Two-mode Dicke model of 2 + 2 qubits

Qubits with Pauli matrices X, Y, Z form groups of N = 2 and 2, and Σₛ sums over group s. They couple to two untruncated modes through q = a + a†, q′ = b + b† and yₛ = ΣₛXᵢ/√Nₛ. In units of a's quantum,
H = a†a + 2.25b†b + 0.5Σ₁Zᵢ + Σ₂Zᵢ + 0.2qy₁ + 0.25qy₂ − 0.4q′y₁ + 0.3q′y₂.
Enclose the ground energy E over all spin sectors, and ⟨q²⟩.

Bounds and percentage ranges are rounded outwards (lower ends down, upper ends up), and product states' energies are rounded up. Gaps and percentage errors come from the printed numbers.

With |A|² = A†A, a†a = |a − a†|²/4 + q²/4 − 1/2, so the commuting coordinates x = (q, q′, y₁, y₂) have the potential xᵀKx/4, with K = [1, 0, 0.4, 0.5; 0, 2.25, −0.8, 0.6; 0.4, −0.8, 0, 0; 0.5, 0.6, 0, 0]. The qubits' splittings are Δ = 1, 2. If each group were an oscillator (Holstein–Primakoff), the squared frequencies would be the eigenvalues of diag(1, 2.25, 1, 2)(K + diag(0, 0, 1, 2)), so z⁴ − 11.0625z³ + 35.655z² − 34.64125z + 8.94195 = 0 and z ≈ 0.410, 1.01, 3.51, 6.13. The unrounded roots estimate E as (Σ√z − 6.25)/2 − 3 ≈ −3.1268. A product state with ⟨X⟩ = 0, 0, and each mode in its best Gaussian state, gives E ≤ −3.0000. Ritz's method on 4464 permutation-symmetric states about it gives E ≤ −3.1187, a gain of C ≈ 0.119.

From below, subtract |A|²/4 for one operator A on each mode and each qubit, as if the ground state were a Gaussian in x.
For a: A = (a − a†) + 0.95q + 0.211y₁ + 0.171y₂. Its commutator leaves (0.95 − 1)/2 = −0.025.
For b: A = 1.5(b − b†) + 0.001q + 1.466q′ − 0.387y₁ + 0.218y₂. Its commutator leaves (2.199 − 2.25)/2 = −0.0255.
For a qubit of group 1: A = −icY + 1.065(X − y₁/√2) + (0.201q − 0.245q′ + 0.969y₁ + 0.016y₂)/√2. Its own X has the weight 1.065 + (0.969 − 1.065)/2 = 1.017, so c = 1/1.017 ≈ 0.98328 makes the commutator supply 0.5Z. In the sum over the group, Σ(X − y/√N)² = N − y² and its cross terms cancel, so the group costs 2(c² + 1.065²)/4 ≤ 1.0506.
For a qubit of group 2: A = −icY + 1.438(X − y₂/√2) + (0.237q + 0.201q′ + 0.023y₁ + 1.41y₂)/√2. Its own X has the weight 1.438 + (1.41 − 1.438)/2 = 1.424, so c = 2/1.424 ≈ 1.4045, and the cost is 2(c² + 1.438²)/4 ≤ 2.0203.
Let W's rows be the linear forms in x that end each A. What is left of K is
K + diag(0, 0, 1.065², 1.438²) − WᵀW = [0.000929, 0.000142, −0.000283, −0.000054; 0.000142, 0.000418, 0.000124, 0.000922; −0.000283, 0.000124, 0.000445, 0.000351; −0.000054, 0.000922, 0.000351, 0.002723].
That is positive semidefinite, with the nonzero pivots 9.3e-4, 4.0e-4, 2.9e-4, 5.2e-4, so E ≥ −0.025 − 0.0255 − 1.0506 − 2.0203 = −3.1214.

With more digits, and with parts of W left out:
restriction | lower bound | gap/C | time
no x in the modes' A (adiabatic) | −4.626 | 13 | 10 ms
W diagonal | −3.943 | 6.9 | 10 ms
no q or q′ in the qubits' A | −3.223 | 0.88 | 10 ms
no y in the modes' A | −3.282 | 1.4 | 10 ms
no restriction | −3.1201 | 0.012 | 10 ms
The oscillator estimate is too low by 5.6% to 6.9% of C.

Re-optimized squares give H + 0.05q² ≥ −3.0666 and H − 0.05q² ≥ −3.1815. Subtracting E ≤ −3.1187 and dividing shows 1.042 ≤ ⟨q²⟩ ≤ 1.256 in the ground state, where a's vacuum has 1.

With one thing changed, and C taken afresh in each row:
change | product state's ⟨X⟩ | its energy | oscillator estimate | E | gap/C
mode–qubit couplings × 0.25 | 0, 0 | −3.0000000 | −3.0070005 | [−3.0069843, −3.0069801] | 6.0e-4
× 0.5 | 0, 0 | −3.000000 | −3.028610 | [−3.028322, −3.028257] | 0.0023
× 0.75 | 0, 0 | −3.00000 | −3.06693 | [−3.06525, −3.06487] | 0.0059
× 1.5 | 0.041, −0.001 | −3.000 | unstable | [−3.302, −3.290] | 0.041
× 2 | 0.828, −0.118 | −3.172 | unstable | [−3.633, −3.585] | 0.12
each N × 4 | 0, 0 | −12.00000 | −12.12681 | [−12.12488, −12.12435] | 0.0043
each N × 20 | 0, 0 | −60.00000 | −60.12681 | [−60.12641, −60.12628] | 0.0010